Cutting [14]annulene into fragments: lower bounds in the Hubbard model

The molecule is C₁₄H₁₄, with the SMILES C1=CC=CC=CC=CC=CC=CC=C1. Its 14 carbons, numbered in that order, have one π orbital each, and the 14 bonds are 1–2–…–14 and 1–14. The Hamiltonian is H = −t Σ hᵢⱼ + U Σ nᵢ↑nᵢ↓, where hᵢⱼ = Σσ (c†ᵢσ cⱼσ + h.c.) hops along a bond. Here t = 1 and U = 4, so energies are in units of t.

We bound E₀, the lowest energy of this finite lattice model with 14 π electrons, using interacting pieces of at most four atoms.

Bounds are rounded outwards (lower ones down, upper ones up). Gaps and percentages come from the printed numbers.

From above, the best determinant found, which breaks spin symmetry with |n↑ − n↓| up to 0.77, gives −6.567 and a matrix-product state of bond dimension 200 gives E₀ ≤ −8.087, with a hopping energy of −13.8. For a lower bound, put xᵢ = nᵢ − 1 and qᵢ = xᵢ²/2. Since Σxᵢ = 0, the on-site terms equal 4Σqᵢ. If H is cut into pieces, E₀ is at least the sum of their lowest eigenvalues, each taken over all electron numbers N and spins S (Anderson's bound).

Start with the bonds. Each term is shared equally among those of the 14 pieces that contain it. Like pieces share a row.

piece | how many | N, S | energy ≥
−h₁₂ + 2(q₁ + q₂) | 14 | 2, 0 | −1.2361

So E₀ ≥ −14×1.2361 = −17.3054.

The next table tunes the shares, then adds a free-electron piece that spans the whole graph (its minimum is −Σ|one-electron levels|), and then lets overlapping pieces trade terms Sᵢ·Sⱼ, xᵢxⱼ and longer hops that cancel in the sum.

pieces | how many | atoms in each | equal | tuned | free piece | trades | gap/hopping energy | seconds
bonds | 14 | 2 | −17.31 | −17.31 | −14.71 | −14.71 | 48% | 0.2
stars (an atom and its neighbours) | 14 | 3 | −11.11 | −10.10 | −10.10 | −10.10 | 15% | 0.7
connected sets of four | 14 | 4 | −10.96 | −9.53 | −9.53 | −9.10 | 7.3% | 1.8

For the connected sets of four, the three steps remove 50%, 0% and 15% of the equal shares' gap.

Here is a whole certificate on the connected sets of four, with the shares from the column “trades” rounded. Copies are images under the symmetries of H. A piece's slack is its mean in the symmetry-averaged trial state less its bound.

piece | copies | N, S | energy ≥ | slack
−0.29(h₁₂ + h₃₄) − 0.06h₁₄ − 0.36h₂₃ − 0.03(q₁ + q₄) + 2.03(q₂ + q₃) − 0.25(x₁x₂ + x₃x₄) + 0.5x₂x₃ − 0.05(S₁·S₂ + S₃·S₄) + 0.1S₂·S₃ | 14 | 4, 0 | −0.547 | 0.041
−0.06(h₁₂ + h₁,₁₄ + h₂₃ + h₃₄ + h₄₅ + h₅₆ + h₆₇ + h₇₈ + h₈₉ + h₉,₁₀ + h₁₀,₁₁ + h₁₁,₁₂ + h₁₂,₁₃ + h₁₃,₁₄) + 0.06(h₁₄ + h₁,₁₂ + h₂₅ + h₂,₁₃ + h₃₆ + h₃,₁₄ + h₄₇ + h₅₈ + h₆₉ + h₇,₁₀ + h₈,₁₁ + h₉,₁₂ + h₁₀,₁₃ + h₁₁,₁₄) | 1 | free | −1.464 | 0.459

So E₀ ≥ −14×0.547 − 1.464 = −9.122. The slacks of all copies add up to 1.033, which is this certificate's gap up to rounding, and 56% of that lies in the piece on {1, 2, 3, 4} and its images. The best entry in the table of all the cuts gives −9.10 ≤ E₀ ≤ −8.087.